A two-electron InP quantum dot in a magnetic field

Two electrons move in a continuous plane with ħω₀ = 0.5 meV of parabolic confinement and a perpendicular field of 0.6 T. InP is modelled by one band with m* = 0.08, dielectric constant 12.5 and |g*| = 1.3, taking 1 hartree = 27211.4 meV and μ_B = 0.057884 meV/T as exact. Is the ground state a singlet or a triplet?

Bounds on ε, on energies and on the fields at which levels change order are rounded outwards (lower ones down, upper ones up). Percentages come from the printed bounds.

In meV, ½ħω_c = 0.057884 × 0.6/0.08 = 0.434130, ħω = √(0.5² + 0.434130²) = 0.662170, and the effective hartree is 27211.4 × 0.08/12.5² = 13.9322. So the relative motion is p² + r²/4 + λ/r with λ = √(13.9322/0.662170) = 4.58696. If λ/r raises its lowest level of angular momentum m by ε, the energy is 0.662170(2 + m + ε) − 0.434130m, less 1.3 × 0.057884 × 0.6 = 0.045150 for the triplets of odd m. Only m ≥ 0 can win.

In the free state, Bazley gives ε ≥ min(λ/⟨r⟩, 2), and first order ε ≤ λ⟨r⟩/(2m + 1). The tangent 1/r ≥ 3/2a − r²/2a³ leaves an oscillator.
m | ⟨r⟩ | Bazley | a | tangent | first order
0 | √(π/2) | 2.000 | 2.2 | 3.1275 + 1(√0.1384 − 1), so 2.499 | 5.749
1 | (3/2)√(π/2) | 2.000 | 2.5 | 2.7522 + 2(√0.4129 − 1), so 2.037 | 2.875
2 | (15/8)√(π/2) | 1.951 | 2.8 | 2.4573 + 3(√0.5821 − 1), so 1.746 | 2.156
3 | (35/16)√(π/2) | 1.673 | 3.1 | 2.2195 + 4(√0.6921 − 1), so 1.547 | 1.797

Now let f be that state times n powers of r. Rayleigh–Ritz gives upper bounds, and the inner projection λ/r ≥ λ|g⟩⟨g|r|g⟩⁻¹⟨g|, on the functions g = (free Hamiltonian − energy)f, gives lower ones.
m | at λ = 0 | simple bounds | n = 8
0 | 1.324 | [2.979, 5.132] | [3.40120, 3.40121]
1 | 1.507 | [2.856, 3.411] | [3.08603, 3.08604]
2 | 1.780 | [3.072, 3.209] | [3.07798, 3.07799]
3 | 1.963 | [3.071, 3.154] | [3.08407, 3.08408]
The tangent at a = 3.4 puts m = 4 above 3.119 even with the Zeeman term, and rises by about 0.15 for each further m. So the ground state is the m = 2 singlet, with the m = 3 triplet 0.00608 to 0.00610 meV higher. Of the listed m, the simple bounds would leave m = 0, 1, 2 and 3 open.

The first five m have these energies at other fields, where a higher m may lie lower.
B (T) | ħω | λ | m = 0 | m = 1 | m = 2 | m = 3 | m = 4
0 | √(0.25 + 0²) = 0.5000 | 5.279 | [2.730, 2.731] | [2.843, 2.844] | [3.113, 3.114] | [3.465, 3.466] | [3.862, 3.863]
0.15 | √(0.25 + 0.1085²) = 0.5116 | 5.218 | [2.779, 2.780] | [2.776, 2.777] | [2.957, 2.958] | [3.199, 3.200] | [3.508, 3.509]
0.3 | √(0.25 + 0.2171²) = 0.5451 | 5.056 | [2.920, 2.921] | [2.807, 2.808] | [2.913, 2.914] | [3.062, 3.063] | [3.304, 3.305]
0.9 | √(0.25 + 0.6512²) = 0.8210 | 4.119 | [4.029, 4.030] | [3.528, 3.529] | [3.439, 3.440] | [3.338, 3.339] | [3.437, 3.438]
1.2 | √(0.25 + 0.8683²) = 1.002 | 3.729 | [4.718, 4.719] | [4.045, 4.046] | [3.893, 3.894] | [3.707, 3.708] | [3.776, 3.777]
1.8 | √(0.25 + 1.302²) = 1.395 | 3.160 | [6.147, 6.148] | [5.153, 5.154] | [4.910, 4.911] | [4.588, 4.589] | [4.628, 4.629]

These selected pairs of levels provably change order:
m | n | between (T) | width/upper end | time
0 and 1 | 2 | not resolved | – | –
0 and 1 | 3 | 0.136 and 0.149 | 8.7% | 0.31 s
0 and 1 | 4 | 0.14505 and 0.14511 | 0.041% | 0.20 s
0 and 1 | 6 | 0.14507 and 0.14508 | 0.0069% | 0.18 s
1 and 3 | 8 | 0.59729 and 0.59730 | 0.0017% | 0.23 s
1 and 2 | 8 | 0.57505 and 0.57506 | 0.0017% | 0.30 s